The first heavy-hole miniband of a Ge/SiGe superlattice with four layers in 8.3 nm

At zero in-plane momentum, a heavy hole's envelope u(z) has H = −(d/dz) p (d/dz) + V, with p = (38.1/m) meV nm² for a relative mass m. These model layers repeat without end:

layer | material | d (nm) | V (meV) | m
1 | Si0.3Ge0.7 | 0.8 | 210 | 0.22
2 | Ge | 4 | 0 | 0.2
3 | Si0.3Ge0.7 | 1 | 210 | 0.22
4 | Ge | 2.5 | 0 | 0.2

Enclose miniband 1 for all Bloch vectors, in meV.

All bounds are rounded outwards (lower ones down, upper ones up). Widths, gaps and percentages come from the printed bounds.

A free (Neumann) cut lets u jump, so it can only lower the levels. A hard (Dirichlet) one forces u = 0, and can only raise them. Neither leaves any dependence on the Bloch vector. Cutting all four interfaces leaves boxes with levels V + p(jπ/d)², from j = 0 if free and j = 1 if hard. Here p ≈ 173.2, 190.5, 173.2, 190.5 and pπ²/d² ≈ 2671, 118, 1709, 301. Rounded outwards, the free levels start 0, 0 and the hard ones 118, 301.

Cutting through the middles of layers 1 and 3 leaves two wells.

between layers | lowest free levels ≥ | lowest hard levels ≤
1 and 3 | 29.5, 144.5 | 77.9, 312.0
3 and 1 | 47.4 | 161.6

Sorted, these put miniband 1 in [29.5, 77.9] and miniband 2 above 47.4, which doesn't separate them.

Each level is certified by a count. A layer's solution with end values u and w gives ⟨H − E⟩ = a(u² + w²) − 2buw, where q = √(|E − V|/p), a = pq cot qd and b = pq/sin qd (hyperbolic if E < V). Adding these forms gives an exact Schur complement, a cyclic matrix in which neighbouring interfaces couple by −b (the last by +b if u is antiperiodic). So the levels below E number Σ ⌊qd/π⌋, over layers with E > V, plus that matrix's negative pivots (Wittrick–Williams).

By Floquet theory the bottom of miniband 1 is the first periodic level. At E = 35.1, with p and q unrounded in the later columns:

layer | E − V | q | qd | a | b
1 | −174.9 | 1.0049 | 0.804 | 261.224 | 194.803
2 | 35.1 | 0.4292 | 1.717 | −12.040 | 82.653
3 | −174.9 | 1.0049 | 1.005 | 227.900 | 147.135
4 | 35.1 | 0.4292 | 1.073 | 44.426 | 93.060

From the interface before layer 1, the diagonal is 305.650, 249.184, 215.860, 272.326 and the corner entry −93.060. These rounded entries have pivots 306, 125, 161, 0.47, of the same signs as the exact ones, so the count is 0 + 0 = 0 and the bottom is above 35.1.

The top of miniband 1 is the first antiperiodic level. At E = 49.6:

layer | E − V | q | qd | a | b
1 | −160.4 | 0.9624 | 0.770 | 257.65 | 196.48
2 | 49.6 | 0.5103 | 2.041 | −49.41 | 109.04
3 | −160.4 | 0.9624 | 0.962 | 223.61 | 149.08
4 | 49.6 | 0.5103 | 1.276 | 29.55 | 101.60

From the interface before layer 1, the diagonal is 287.20, 208.24, 174.20, 253.16 and the corner entry 101.60. These rounded entries have pivots 287, 73.8, 13.1, −12.1, of the same signs as the exact ones, so the count is 0 + 1 = 1 and the top is below 49.6.

Bisecting on the same count gives the levels for each choice of cut:

cut at | bottom ≥ | top ≤ | excess over the last row's width | time
every interface | 0 | 118 | 719% | –
every barrier | 29.5 | 77.9 | 236% | 0.1 s
middle of layer 1 only | 33.5 | 57.3 | 65% | 46 ms on average
middle of layer 2 only | 35.0 | 75.1 | 178% | –
middle of layer 3 only | 34.1 | 53.2 | 33% | –
middle of layer 4 only | 34.98 | 49.81 | 2.9% | –
no cut | 35.12 | 49.53 | – | 50 ms

The free cut in layer 1 loses about 1.6 at the bottom. Adding γu² just after it and subtracting γu² just before it changes nothing in the uncut crystal, but makes the bound 34.69 at γ = 14, 35.12 at γ = 28 and 32.51 at γ = 57 meV nm. These γ are chosen from the uncut crystal's edge state, as about half, once and twice its p(du/dz)/u ≈ 28.4 there.

With no cut, the bottom is also at most 35.13 and the top at least 49.52, so the width lies in [14.39, 14.41]. Miniband 2 starts in [75.43, 75.44], so the gap above lies in [25.90, 25.92].